Delsarte–Yudin bounds for 25 particles on the sphere S³ with the Yukawa repulsion exp(−2.5r)/r

N = 25 classical particles lie on the unit sphere in ℝ⁴, and r is the chord between two. The energy E sums exp(−2.5r)/r over all 300 pairs, and E₀ is its minimum.

Bounds are rounded outwards (lower ones down, upper ones up). Gaps come from the printed bounds.

Write exp(−2.5r)/r as f(t), with t = x·y = 1 − r²/2. The zonal polynomials of S³ are P₁ = t, P₂ = (4t² − 1)/3, P₃ = 2t³ − t, P₄ = (16t⁴ − 12t² + 1)/5, P₅ = (16t⁵ − 16t³ + 3t)/3, P₆ = (64t⁶ − 80t⁴ + 24t² − 1)/7, … By the addition theorem, each structure factor S_k = 1 + (2/25) Σ_pairs P_k(t) is a sum of squares. For h = Σ c_k P_k,
E = 312.5 c₀ − 12.5 h(1) + Σ_pairs (f − h) + 12.5 Σ_(k≥1) c_k S_k,
so E₀ ≥ 312.5 c₀ − 12.5 h(1) if h ≤ f and c₁, c₂, … ≥ 0.

Where should h touch f? The uniform moments are ⟨t^j⟩ = 0, 1/4, 0, 1/8, 0, 5/64, … If S₁ to S_m vanished, a particle's 24 partners would have Σ t^j = 25⟨t^j⟩ − 1 = −1, 21/4, −1, 17/8, −1, 61/64, … up to j = m. Rule m, the Gauss or Radau quadrature for these sums, puts w partners at each root t of a polynomial. As f's derivatives are nonnegative, its Hermite interpolant there is an h ≤ f. Each has c_k ≥ 0, and proves E₀ ≥ 12.5 Σ w f. The last column is the rule's own 1 + Σ w P_(m+1)(t), which no real configuration can make negative. All entries are calculated from the unrounded t and w.
m | polynomial | t (w) | f(t) | lower bound | S_(m+1)
1 | 24t + 1 | −1/24 (24) | 0.01877 | 5.63 | −6.9
2 | (t + 1)(92t − 17) | −1 (4.59), 0.185 (19.41) | 0.003369, 0.03217 | 8.00 | −6.9
3 | 80t² + 12t − 17 | −0.542 (11.14), 0.392 (12.86) | 0.007059, 0.05759 | 10.23 | −2.8
4 | (t + 1)(102t² − 10t − 17) | −1 (1.45), −0.362 (12.08), 0.460 (10.48) | 0.003369, 0.009779, 0.07166 | 10.920 | −1.6
5 | 22t³ + 12t² − 7t − 2 | −0.801 (3.8), −0.233 (10.85), 0.488 (9.35) | 0.004583, 0.01257, 0.07875 | 11.128 | 1.6
At m = 6, the rule has a root outside (−1, 1). Rule 5 has S₇ = 4.1, S₈ = −0.13, S₉ = −0.87, S₁₀ = 1.5, S₁₁ = 0.92.

For an explicit h of degree 5, round the nodes to −0.8, −0.8, −0.2, −0.2, 0.5, 0.5 (doubled where h is tangent). Calculated unrounded and shown to 5 decimals, f's divided differences are
order 0: 0.00459, 0.00459, 0.01342, 0.01342, 0.08208, 0.08208
order 1: 0.00732, 0.01472, 0.02726, 0.09809, 0.2873
order 2: 0.01233, 0.02089, 0.10119, 0.2703
order 3: 0.01426, 0.06177, 0.24159
order 4: 0.03655, 0.13832
order 5: 0.07829
h = 0.00459 + 0.00732(t + 0.8) + 0.01233(t + 0.8)² + 0.01426(t + 0.8)²(t + 0.2) + 0.03655(t + 0.8)²(t + 0.2)² + 0.07829(t + 0.8)²(t + 0.2)²(t − 0.5)
= 0.0201 + 0.04192t + 0.05962t² + 0.1124t³ + 0.15398t⁴ + 0.07829t⁵
= 0.05425 + 0.12258 P₁ + 0.13133 P₂ + 0.09535 P₃ + 0.04812 P₄ + 0.01468 P₅.
Here f − h = (t + 0.8)²(t + 0.2)²(t − 0.5)² f⁽⁶⁾(ξ)/720 ≥ 0, h(1) = 0.46631 and E₀ ≥ 11.12.

Rule 5 violates S₈ ≥ 0. Linear programs go further, with h ≤ f proved in interval arithmetic.
degree | k > 5 held at S_k ≈ 0 | nearest shells t (w) with w ≥ 0.01, uncertified | lower bound | next S_k ≤ −0.002 (k ≤ 20) | seconds
8 | 8 | −0.795 (3.8), −0.231 (10.81), 0.488 (9.34) | 11.129 | S₉ = −0.99 | 0.06
9 | 9 | −0.366 (5.75), −0.127 (5.95), 0.493 (9.11) | 11.1480 | – | 0.06

The best of 1000 numerical descents has, numerically, 6 kinds of site (6 + 6 + 6 + 3 + 2 + 2), with t from −0.914 to 0.601. Its verified energy gives 11.1480 ≤ E₀ ≤ 11.2414. Relative to the upper bound, the gap is 50% at degree 1, 29% at 2, 9.0% at 3, 2.9% at 4, 1.0% at 5, 1.0% at 8 and 0.83% at 9.

Of the remaining gap of 0.0934, Σ (f − h) supplies 66.2% (all shares are uncertified, and from unrounded values). Here the trial's pairs are assigned to the relaxed optimum's nearest shell in t:
r | partners, relaxed | partners, trial | share of gap
1.007 | 9.11 | 9.52 | 53.4%
1.501 | 5.95 | 5.6 | 1.7%
1.653 | 5.75 | 5.76 | 2.0%
1.911 | 3.18 | 3.12 | 9.1%
The S_k supply 33.8%. Forbidding P_k at degree 9 adds the last column to the relative gap. A 0 means zero within the solvers' tolerance.
k | c_k | relaxed S_k | trial S_k | share of gap | loss
1 | 0.123 | 0 | 5.6×10⁻⁷ | under 0.1% | 83%
2 | 0.130 | 0 | 5.2×10⁻⁵ | 0.1% | 44%
3 | 0.0952 | 0 | 0.0016 | 2.1% | 23%
4 | 0.0480 | 0 | 0.0074 | 4.7% | 7.7%
5 | 0.0159 | 0 | 0.089 | 19.0% | 1.7%
6 | 0 | 1.9 | 2.1 | 0% | 0
7 | 0 | 3.5 | 2.8 | 0% | 0
8 | 0 | 0.024 | 0.22 | 0% | 0
9 | 0.00200 | 0 | 0.29 | 7.9% | 0.16%

No slack term can exceed the gap, so a ground state has every r ≥ 0.62 (by interval bounds on the last f − h; the trial's least is 0.893) and S₁ ≤ 0.0934/(12.5c₁) ≤ 0.061, or |Σx| ≤ 1.3.